Five strictly correlated electrons in a row of three model atoms

On a continuous line, the density ρ is a sum of normalized peaks, with weights 3.5 for exp(−3|x|), 0.5 for exp(−|x − 3|) and 1 for exp(−1.5|x − 9|). Pairs at distance d repel with w = 1/d. V is the least mean repulsion of any plan, a joint distribution of the five positions with density ρ.

Bounds on the repulsion are rounded outwards (lower ones down, upper ones up), but the terms of a sum to the nearest. Gaps come from the printed numbers.

Let N(x) be the mean number to the left of x. For falling, convex w, Seidl's plan is optimal (Colombo, De Pascale and Di Marino): draw t uniformly from (0, 1), and put the electrons where N(x) = t, t + 1, t + 2, t + 3 and t + 4. It keeps the count in every interval as steady as whole numbers allow. Here the electrons' territories meet at x = −0.19, 0.05, 0.41 and 6.32.

To bound its energy, cut t into K equal slices. Since w is convex, a pair's mean repulsion in a slice is at least w at its mean distance (Jensen), and at most the chord of w there, drawn across all distances that the positions' ranges allow (w at the least, if they are unbounded). For K = 5, with the chords from unrounded positions:
t | ranges of the positions | mean positions | repulsion ≥ | ≤
0 to 0.2 | −∞ to −0.73, −0.19 to −0.13, 0.05 to 0.10, 0.41 to 0.56, 6.32 to 8.39 | −1.0864, −0.1585, 0.0715, 0.4787, 7.7919 | 1.0777 + 0.8636 + 0.6389 + 0.1126 + 4.3478 + 1.5694 + 0.1258 + 2.4558 + 0.1295 + 0.1367 ≥ 11.45 | 13.38
0.2 to 0.4 | −0.73 to −0.50, −0.13 to −0.08, 0.10 to 0.15, 0.56 to 0.87, 8.39 to 8.85 | −0.6021, −0.1023, 0.1223, 0.6945, 8.6488 | 2.001 + 1.380 + 0.771 + 0.108 + 4.452 + 1.255 + 0.114 + 1.748 + 0.117 + 0.126 ≥ 12.07 | 12.83
0.4 to 0.6 | −0.50 to −0.36, −0.08 to −0.03, 0.15 to 0.22, 0.87 to 2.11, 8.85 to 9.15 | −0.4254, −0.0543, 0.1821, 1.3345, 9.0009 | 2.695 + 1.646 + 0.568 + 0.106 + 4.230 + 0.720 + 0.110 + 0.868 + 0.113 + 0.130 ≥ 11.18 | 12.15
0.6 to 0.8 | −0.36 to −0.26, −0.03 to 0.01, 0.22 to 0.30, 2.11 to 3.22, 9.15 to 9.61 | −0.3110, −0.0123, 0.2551, 2.7400, 9.3543 | 3.348 + 1.766 + 0.328 + 0.103 + 3.740 + 0.363 + 0.107 + 0.402 + 0.110 + 0.151 ≥ 10.41 | 10.91
0.8 to 1 | −0.26 to −0.19, 0.01 to 0.05, 0.30 to 0.41, 3.22 to 6.32, 9.61 to ∞ | −0.226, 0.027, 0.349, 4.149, 10.279 | 3.9526 + 1.7391 + 0.2286 + 0.0952 + 3.1056 + 0.2426 + 0.0975 + 0.2632 + 0.1007 + 0.1631 ≥ 9.98 | 10.67

Averaging over the slices, with the last upper bound standing for V in gap/V:
K | V ≥ | V ≤ | gap/V | time
1 | 9.4 | no bound | – | 0.02 s
2 | 10.7 | 17.1 | 58% | 0.02 s
5 | 11.018 | 11.988 | 8.7% | 0.04 s
20 | 11.118 | 11.197 | 0.71% | 0.1 s
100 | 11.1275 | 11.1334 | 0.053% | 0.6 s
500 | 11.12833 | 11.12901 | 0.0061% | 3 s

The dual certificate is the Kantorovich potential u, whose slope at x is the leftward force from the other electrons when one is at x. With u(−∞) = 0, uncertified and from unrounded positions:
x | ρ | N(x) | the others | u′ | u
−1 | 0.27 | 0.092 | −0.2, 0.1, 0.5, 7.9 | 2.77 | 3.00
0 | 5.3 | 1.762 | −0.3, 0.3, 3.1, 9.5 | 0.16 | 12.44
1 | 0.30 | 3.447 | −0.5, −0.1, 0.2, 8.9 | −2.77 | 3.11
2 | 0.11 | 3.588 | −0.4, 0.0, 0.2, 9.1 | −0.71 | 1.70
3 | 0.25 | 3.750 | −0.3, 0.0, 0.3, 9.5 | −0.31 | 1.22
4 | 0.092 | 3.908 | −0.2, 0.0, 0.4, 10.1 | −0.17 | 0.99
5 | 0.036 | 3.967 | −0.2, 0.0, 0.4, 10.8 | −0.10 | 0.86
6 | 0.021 | 3.993 | −0.2, 0.0, 0.4, 11.9 | −0.06 | 0.79
7 | 0.042 | 4.020 | −1.5, −0.2, 0.1, 0.4 | −0.08 | 0.72
8 | 0.17 | 4.110 | −0.9, −0.2, 0.1, 0.5 | −0.06 | 0.65
9 | 0.75 | 4.499 | −0.4, −0.1, 0.2, 1.2 | −0.05 | 0.59
10 | 0.17 | 4.888 | −0.2, 0.0, 0.3, 3.8 | −0.06 | 0.54
11 | 0.037 | 4.975 | −0.2, 0.0, 0.4, 5.2 | −0.06 | 0.48

Moving the peaks, with their shapes fixed (K = 200):
centres | V ≥ | V ≤
0, 1.5, 4.5 | 12.3559 | 12.3585
0, 2.25, 6.75 | 11.5660 | 11.5685
0, 4.5, 13.5 | 10.6887 | 10.6908
0, 6, 18 | 10.4877 | 10.4898